An electron and a repulsive charge in a disc with a magnetic field and a Robin wall: Temple and Lehmann bounds

In effective atomic units, H = ½(−i∇ + A)² + 1/r acts in the 2D continuum region r < 1.5, with ∂ψ/∂r = ½ψ at r = 1.5. The vector potential A_φ = ½r describes a uniform field B = 1. States go as e^(imφ). Enclose E, the second level with m = 0. Levels are counted within that sector.

Bounds, including intermediate ones, are rounded outwards (lower ones down, upper ones up). Gaps and percentages come from the printed numbers.

If E < ρ ≤ E₃, the third level, then (H − E)(H − ρ) ≥ 0. That gives Temple's E ≥ ⟨H⟩ − variance/(ρ − ⟨H⟩) whenever ⟨H⟩ < ρ. Here ½(m/r + A_φ)² = 0.125r². Since 1/r + 0.125r² ≥ 91/96, and the third level without it is at least 10.6, E₃ ≥ 11.54. Rounding down, take ρ = 11.5.

Put r = 1.5x and write the radial function as f(x). On 0 < x < 1,
  Hf = [−64x f″ − 64f′ + (192 + 81x³)f]/(288x).
The measure is x dx, and f needs f′(1) = (3/4)f(1). In two dimensions ⟨H²⟩ diverges without the cusp f′(0) = 3f(0), so that is imposed too. The first three basis functions are
  f₁ = 1 + 3x,  Hf₁ = 2 + (9/32)x² + (27/32)x³
  f₂ = 9x² − 5x³,  Hf₂ = −8 + 16x − (10/3)x² + (81/32)x⁴ − (45/32)x⁵
  f₃ = 13x³ − 9x⁴,  Hf₃ = −26x + (122/3)x² − 6x³ + (117/32)x⁵ − (81/32)x⁶
i, j | ⟨fᵢ, fⱼ⟩ | ⟨fᵢ, Hfⱼ⟩ | ⟨Hfᵢ, Hfⱼ⟩
1, 1 | 19/4 | 2451/640 | 896351/286720
1, 2 | 83/20 | 5875/1792 | 655191/286720
2, 2 | 211/56 | 96389/26880 | 256312583/42577920
1, 3 | 131/35 | 13141/4480 | 782423/394240
2, 3 | 97/28 | 26281/7392 | ≈6.97654020
3, 3 | 129/40 | 559967/147840 | 439287491/42577920

The 2×2 secular equation ε² − 6.30022ε + 4.42277 ≈ 0 has roots 0.80482 and 5.4955 (rounded up), so E ≤ 5.4955. Lehmann's vector, which maximizes the Temple bound, is near
  f = 7f₁ − 8f₂ = 7 + 21x − 72x² + 40x³,
  Hf = 78 − 128x + (2749/96)x² + (189/32)x³ − (81/4)x⁴ + (45/4)x⁵,
with ⟨H⟩ = 671527/122208 ≈ 5.495 and variance 0.8762. Subtracting 0.8762/6.005 ≈ 0.146 gives E ≥ 5.349.
The 3×3 secular equation ε³ − 20.18286ε² + 91.57573ε − 61.14650 ≈ 0 has roots 0.80477, 5.4587 and 13.920 (rounded up), so E ≤ 5.4587. Lehmann's vector is near
  f = 17f₁ − 14f₂ − 6f₃ = 17 + 51x − 126x² − 8x³ + 54x⁴,
  Hf = 146 − 68x − (18485/96)x² + (1611/32)x³ − (567/16)x⁴ − (9/4)x⁵ + (243/16)x⁶,
with ⟨H⟩ ≈ 5.45876 and variance 0.5151. Subtracting 0.5151/6.041 ≈ 0.08527 gives E ≥ 5.3734.

More polynomials close the gap, which is given relative to Δ = E₃ − E ≈ 8.19:
functions | Ritz upper | Temple with Ritz's vector | Lehmann lower | gap/Δ | seconds
2 | 5.50 | 5.34 | 5.34 | 0.020 | 0.003
3 | 5.459 | 5.373 | 5.373 | 0.011 | 0.004
4 | 5.4377 | 5.4359 | 5.4363 | 1.7e-4 | 0.005
5 | 5.43745 | 5.43695 | 5.43704 | 5.0e-5 | 0.006
7 | 5.43740690 | 5.43740619 | 5.43740635 | 6.7e-8 | 0.01

The lower bound that each floor gives, with three functions (the last is min Hψ/ψ for a polynomial with two nodes):
floor | ρ | Lehmann
potential's minimum | 11.54 | 5.3744
local energy | 13.62 | 5.3959
At ρ = 11.5, raising the lower bound from 5.373 to 5.43740635 closes 75% of the 3-function gap.

Local-energy bounds on the same level as the outer wall moves:
outer wall's r | lower | upper
1.05 | 9.8028 | 9.8029
1.35 | 6.4484 | 6.4485
1.5 | 5.4374 | 5.4375
1.95 | 3.6239 | 3.6240